Critical couplings of the well e^(−r) + 4e^(−2r), from Birman–Schwinger traces

In the continuum in three dimensions, H = −∇² − g v(r) (ħ = 1, mass ½), with v(r) = e^(−r) + 4e^(−2r). Bound states with ℓ = 0 appear at couplings g₁ < g₂ < …. Bound the first two from the sums Tₙ = Σⱼ gⱼ⁻ⁿ, then repeat for v multiplied by e^(−r) and for v multiplied by r.

Bounds are rounded outwards (lower ones down, upper ones up). Percentages come from the printed numbers.

At zero energy the reduced radial function obeys f″ = −g v f. Starting from f(∞) = 1, it is regular when the Jost function D(g) = f(0) vanishes. In f = Σ(−g)ⁿfₙ, with f₀ = 1, each fₙ₊₁ is v fₙ integrated twice from infinity. With D = Σ(−g)ⁿdₙ:

v f₀ = e^(−r) + 4e^(−2r)
f₁ = e^(−r) + e^(−2r)
d₁ = 1 + 1 = 2
v f₁ = e^(−2r) + 5e^(−3r) + 4e^(−4r)
f₂ = e^(−2r)/4 + 5e^(−3r)/9 + e^(−4r)/4
d₂ = 1/4 + 5/9 + 1/4 = 19/18 ≈ 1.055556
v f₂ = e^(−3r)/4 + 14e^(−4r)/9 + 89e^(−5r)/36 + e^(−6r)
f₃ = e^(−3r)/36 + 7e^(−4r)/72 + 89e^(−5r)/900 + e^(−6r)/36
d₃ = 1/36 + 7/72 + 89/900 + 1/36 = 151/600 ≈ 0.2516667
v f₃ = e^(−4r)/36 + 5e^(−5r)/24 + 439e^(−6r)/900 + 127e^(−7r)/300 + e^(−8r)/9
f₄ = e^(−4r)/576 + e^(−5r)/120 + 439e^(−6r)/32400 + 127e^(−7r)/14700 + e^(−8r)/576
d₄ = 1/576 + 1/120 + 439/32400 + 127/14700 + 1/576 = 107939/3175200 ≈ 0.03399439
d₅ = 168601/57153600, d₆ ≈ 0.0001781719

Decimals are shown rounded, and later steps use unrounded values. D is the determinant Π(1 − g/gⱼ) of a positive kernel, so T₁ = d₁, T₂ = d₁T₁ − 2d₂, and so on by Newton's identities:

T₂ = 4 − 19/9 = 17/9 ≈ 1.888889
T₃ = 34/9 − 19/9 + 151/200 = 1453/600 ≈ 2.421667
T₄ = 1453/300 − 323/162 + 151/300 − 107939/793800 = 510709/158760 ≈ 3.216862
T₅ ≈ 4.299652, T₆ ≈ 5.753799

Positivity means Tₙ^(−1/n) < g₁ < Tₙ₋₁/Tₙ. By Bonferroni's inequalities, the first zero of D cut off at order n is a lower bound for odd n and an upper one for even n. A validated node count gives 0.74704466 < g₁ < 0.74704467, and brackets give each printed bound's relative error, from the middle of that interval.

n | Tₙ^(−1/n) | Tₙ₋₁/Tₙ | zero at order n
1 | 0.500 (33%) | none | 0.500 (33%)
2 | 0.727 (2.7%) | 1.059 (42%) | none
3 | 0.7446 (0.33%) | 0.780 (4.4%) | 0.735 (1.6%)
4 | 0.74669 (0.047%) | 0.7529 (0.78%) | 0.74788 (0.11%)
5 | 0.746987 (0.0077%) | 0.7482 (0.15%) | 0.747006 (0.0052%)
6 | 0.7470348 (0.0013%) | 0.74728 (0.032%) | 0.7470460 (0.00018%)

Four traces also define a 2×2 Ritz problem, (T₁ − gT₂)(T₃ − gT₄) = (T₂ − gT₃)², or g² − 8.778293g + 6.021151 = 0. Its roots G₁ ≈ 0.74999 and G₂ ≈ 8.0283 give g₁ ≤ 0.7500, 2.0 times closer than T₃/T₄, and g₂ ≤ 8.03. Taking G₂⁻⁴ ≈ 0.000241 out of T₄ raises that trace's bound from 0.746692 to g₁ ≥ 0.746706, which removes 4.0% of its error. Taking G₁⁻² ≈ 1.7778 out of T₂ gives g₂ ≥ 3.00, which is 17% below the node count's g₂ ≈ 3.6136.

For v multiplied by e^(−r):
v f₀ = e^(−2r) + 4e^(−3r)
f₁ = e^(−2r)/4 + 4e^(−3r)/9
d₁ = 1/4 + 4/9 = 25/36 ≈ 0.6944444
v f₁ = e^(−4r)/4 + 13e^(−5r)/9 + 16e^(−6r)/9
f₂ = e^(−4r)/64 + 13e^(−5r)/225 + 4e^(−6r)/81
d₂ = 1/64 + 13/225 + 4/81 = 15913/129600 ≈ 0.1227855
v f₂ = e^(−6r)/64 + 433e^(−7r)/3600 + 568e^(−8r)/2025 + 16e^(−9r)/81
f₃ = e^(−6r)/2304 + 433e^(−7r)/176400 + 71e^(−8r)/16200 + 16e^(−9r)/6561
d₃ = 1/2304 + 433/176400 + 71/16200 + 16/6561 = 3995741/411505920 ≈ 0.009710045
v f₃ = e^(−8r)/2304 + 2957e^(−9r)/705600 + 11273e^(−10r)/793800 + 6551e^(−11r)/328050 + 64e^(−12r)/6561
f₄ = e^(−8r)/147456 + 2957e^(−9r)/57153600 + 11273e^(−10r)/79380000 + 6551e^(−11r)/39694050 + 4e^(−12r)/59049
d₄ = 1/147456 + 2957/57153600 + 11273/79380000 + 6551/39694050 + 4/59049 ≈ 0.0004333102
T₂ = 625/1296 − 15913/64800 = 15337/64800 ≈ 0.2366821
T₃ = 15337/93312 − 15913/186624 + 3995741/137168640 = 3711269/34292160 ≈ 0.1082250
T₄ ≈ 0.07515625 − 0.02906113 + 0.006743087 − 0.001733241 ≈ 0.05110497
Then g² − 25.78367g + 49.97080 = 0, so 2.10325 ≤ g₁ ≤ 2.1109 and, from T₂, 9.0 ≤ g₂ ≤ 23.7.

For v multiplied by r:
v f₀ = r e^(−r) + 4r e^(−2r)
f₁ = (2 + r)e^(−r) + (1 + r)e^(−2r)
d₁ = 2 + 1 = 3
v f₁ = (2r + r²)e^(−2r) + (9r + 5r²)e^(−3r) + (4r + 4r²)e^(−4r)
f₂ = (7/8 + r + r²/4)e^(−2r) + (28/27 + 47r/27 + 5r²/9)e^(−3r) + (7/32 + r/2 + r²/4)e^(−4r)
d₂ = 7/8 + 28/27 + 7/32 = 1841/864 ≈ 2.130787
v f₂ = (7r/8 + r² + r³/4)e^(−3r) + (245r/54 + 155r²/27 + 14r³/9)e^(−4r) + (3773r/864 + 403r²/54 + 89r³/36)e^(−5r) + (7r/8 + 2r² + r³)e^(−6r)
f₃ = (53/324 + 65r/216 + r²/6 + r³/36)e^(−3r) + (1081/3456 + 433r/576 + 109r²/216 + 7r³/72)e^(−4r) + (216677/1350000 + 261733r/540000 + 1408r²/3375 + 89r³/900)e^(−5r) + (53/2592 + 65r/864 + r²/12 + r³/36)e^(−6r)
d₃ = 53/324 + 1081/3456 + 216677/1350000 + 53/2592 = 2366347/3600000 ≈ 0.6573186
d₄ ≈ 0.1126191
T₂ = 9 − 1841/432 = 2047/432 ≈ 4.738426
T₃ = 2047/144 − 1841/288 + 2366347/1200000 = 3917949/400000 ≈ 9.794873
T₄ ≈ 29.38462 − 10.09658 + 1.971956 − 0.4504764 ≈ 20.80952
Then g² − 6.010215g + 2.601255 = 0, so 0.46820 ≤ g₁ ≤ 0.4695 and, from T₂, 2.22 ≤ g₂ ≤ 5.55.

In these two cases node counts give g₁ ≈ 2.10400 and 0.46833, and g₂ ≈ 10.805 and 2.6240, so g₂/g₁ goes from 4.84 to 5.14 and 5.60. Bargmann's 1/T₁ now falls short of g₁ by 32% and 29%, and T₂^(−1/2) by 2.3% and 1.9%.